Weighted cluster bounds for the attractive Hubbard model on the honeycomb lattice with second-neighbour bonds at n = 1

Spin-½ electrons move on an infinite two-dimensional lattice with sites A and B in each cell. Each cell's bonds, with the far end's cell offset in brackets, are of two types:
  α (first neighbours): A–B, B–A(1,0), B–A(0,1), with t = 1
  β (second neighbours): A–A(1,0), B–B(1,0), A–A(0,1), B–B(0,1), A–A(1,−1), B–B(1,−1), with t = −0.2
Each site has nine bonds.

  H = −Σ_bonds t T_ij + Σ_sites U d_i,

with T_ij = Σ_σ (c†_iσ c_jσ + h.c.), n_i = n_i↑ + n_i↓ and d_i = n_i↑ n_i↓. Here U = −1. There is n = 1 electron per site, and e is the ground-state energy per site. How well do clusters of 2 to 8 sites, and stars, bound e from below?

Bounds are rounded outwards (lower ones down, upper ones up), and levels are rounded down unless marked “about”; a tiny safety margin can shift even round values. Unless stated otherwise, gaps and percentages come from the printed numbers.

Single bonds. Sharing each site's terms equally among its bonds writes H as a sum of two-site operators h.
  α, 3 per cell: h = −T_12 − (1/9)(d_1 + d_2). Its covalent and even ionic singlets form [[0, −2], [−2, −1/9]]. With N = 0 to 4 electrons the lowest levels are 0, −1, −1/18 − (1/18)√1297 ≥ −2.0564, −10/9 and −2/9.
  β, 6 per cell: h = 0.2 T_12 − (1/9)(d_1 + d_2). Its covalent and even ionic singlets form [[0, 0.4], [0.4, −1/9]]. The levels are 0, −0.2, −1/18 − (1/90)√1321 ≥ −0.4594, −14/45 and −2/9.
The minima add, so e ≥ [3 × (−2.0564) + 6 × (−0.4594)]/2 = −4.4628.

Stars. Give each site its own terms, with μ = −0.5, and half of each of its bonds. Its neighbours then enter through a single orbital 2, with hopping ½√(Σt²).
  Σt² = 3 × 1² + 6 × 0.2², so h = −0.9 T_12 − d_1 + 0.5 n_1, with lowest levels 0, 0.25 − 0.05√349 ≥ −0.6841, 0.25 − 0.05√1321 ≥ −1.5673, 0.25 − 0.05√349 ≥ −0.6841 and 0 for N = 0 to 4.
So e ≥ [2 × (−1.5673) − 0.5 × 2]/2 = −2.0673.

Upper bounds come from trial states. Uncorrelated sites, filled at random so as to minimize just the on-site terms, have energy −0.5. A Hartree–Fock state with no appreciable local spins and about equal densities on all sites gives e ≤ −1.8244. Separate strips holding 13/18 of the bonds, in matrix-product states of bond dimension 50, give e ≤ −1.6696. A gap is the distance from a lower bound to −1.8244, relative to the energy −0.5 + 1.8244 = 1.3244 gained over the uncorrelated sites.

Anderson's clusters. Averaging a ground state over the lattice's symmetries keeps its energy and gives equivalent terms equal means. All sites are equivalent. So if a cluster operator h has the same total coefficient, for each type of term, as one cell of H − μ Σ n_i, then 2e − 2μ = ⟨h⟩, which is at least the lowest level λ of h over all sectors of particle number and Sᶻ. Each bound has its own best μ, and a cluster's means refer to a mixture of the lowest states of h with the right density. The table gives the lower bound on e when each total is shared equally, and when the shares are optimized. Sites are named by position, so B10 is site B of cell (1,0).
row | sites | shape | bonds | largest sector | equal weights | optimized | gap | seconds
(a) | A00 B00 A01 | triangle | 2α 1β | 9 | −2.5167 | −2.4459 | 47% | 0.1
(b) | A00 B00 A01 A10 | complete graph | 3α 3β | 36 | −2.1217 | −2.0001 | 13% | 0.1
(c) | A01 B01 A10 B10 A11 | four triangles | 4α 4β | 100 | −2.3688 | −2.2637 | 33% | 0.2
(d) | A00 B00 A01 B01 A10 | five triangles | 4α 4β | 100 | −2.3030 | −2.0001 | 13% | 0.5
(e) | B00 A01 B01 A10 B10 A11 | eight triangles | 6α 6β | 400 | −2.2617 | −2.2617 | 33% | 0.1
(f) | A01 B01 A02 B10 A11 B11 | eight triangles | 5α 6β | 400 | −2.1507 | −1.9975 | 13% | 0.5
(g) | A00 B00 A01 B01 A10 B10 A11 | eleven triangles | 7α 8β | 1225 | −2.1597 | −2.0001 | 13% | 5
(h) | A01 B01 A02 B02 B10 A11 B11 | ten triangles | 6α 8β | 1225 | −2.2470 | −1.9975 | 13% | 12
(i) | A01 B01 A02 B02 B10 A11 B11 A12 | 14 triangles | 8α 10β | 4900 | −2.1587 | −1.9972 | 13% | 13
(j) | A01 B01 A02 A10 B10 A11 B11 A20 | 13 triangles | 7α 10β | 4900 | −2.1761 | −1.9642 | 11% | 24
With equal weights (c), (d), (e), (f), (g), (h), (i) and (j) each lose to some smaller cluster. Optimized, (b) with 4 sites beats every equal-weight row. At equal size, optimized (f) beats (e), (h) beats (g) and (j) beats (i) despite having fewer bonds.

Number the sites as listed, from 1. Row (a) has bonds α 12 23, β 13. Its optimized weights, at μ = −2.45, round to
  h = −3(T_12 + T_23)/2 + 1.2 T_13 − 2 d_2 + 2.4(n_1 + n_3)/2 + 2.5 n_2.
With 0, 1, 2, … electrons the lowest levels are about 0.000, 0.000, 0.000, 0.010, 0.010, 4.03, 7.80. The proved minimum gives e ≥ [−0.0001 − 2.45 × 2]/2 ≥ −2.4501. A separate certificate, not shown, has less rounded coefficients, and its own minimum over all particle numbers gives −2.4459.

Row (c) has bonds α 12 25 34 45, β 13 15 24 35. Its optimized weights, at μ = −0.86, round to
  h = −0.99(T_12 + T_34)/2 − 2.01(T_25 + T_45)/2 + 0.25 T_13 + 0.35(T_15 + T_35)/2 + 0.6 T_24 + 0.05(d_1 + d_3)/2 − 1.24(d_2 + d_4)/2 − 0.81 d_5 − 0.35(n_1 + n_3)/2 + 0.98(n_2 + n_4)/2 + 1.09 n_5.
The levels are about 0.00, −0.79, −1.63, −2.11, −2.806, −2.808, −2.808, −2.73, −2.71, −0.51, 1.44. The proved minimum gives e ≥ [−2.8080 − 0.86 × 2]/2 = −2.2640. A separate certificate with less rounded coefficients gives −2.2637.

Row (f) has bonds α 12 23 25 45 56, β 13 15 24 26 35 46. In its certificate, at μ = −1.81, h is the sum over rows of the coefficient times the average of the operators.
operators | equal share | mean at equal shares (uncertified) | optimized coefficient, rounded
T_ij on α bonds, total −3:
  T_12, T_23, T_45, T_56 | 4/5 | 1.25 | −2
  T_25 | 1/5 | 0.76 | −1
T_ij on β bonds, total 1.2:
  T_13, T_46 | 1/3 | −0.22 | 0.48
  T_15, T_24, T_26, T_35 | 2/3 | −0.13 | 0.72
d_i, total −2:
  d_1, d_3, d_4, d_6 | 2/3 | 0.29 | 0
  d_2, d_5 | 1/3 | 0.39 | −2
n_i, total 3.62:
  n_1, n_3, n_4, n_6 | 2/3 | 0.89 | 0.95
  n_2, n_5 | 1/3 | 1.22 | 2.67
The levels are about 0.00, −0.05, −0.370, −0.373, −0.375, −0.378, −0.380, −0.377, −0.380, 0.33, 1.02, 3.28, 5.24. The proved minimum gives e ≥ [−0.3802 − 1.81 × 2]/2 = −2.0001. A separate certificate with less rounded coefficients gives −1.9975. Equal weights let ⟨T_12⟩ exceed ⟨T_25⟩ by 0.49, and the optimum brings both to about 1.14.

Reweighting (f) gains 0.1532, or 47% of its gap at equal weights. By the unrounded bounds of separate runs, reweighting only n_i gives 30% of that gain, only T_ij gives 24% and only d_i gives 9%. Reweighting all but n_i gives 34%, all but T_ij gives 55% and all but d_i gives 70%.

The gap 0.1731 of (f) splits among the terms of H by the difference of their uncertified means:
term | coefficient per site | mean in the bound | in the best trial state | part of the gap
T_ij on α bonds | −1.5 | 1.144 | 1.050 | 0.141
T_ij on β bonds | 0.6 | −0.002 | 0.000 | 0.001
d_i | −1 | 0.281 | 0.250 | 0.031

Result: −1.9642 ≤ e ≤ −1.8244, a gap of 11%. The lower bound comes from row (j), by a separate certificate that is not shown.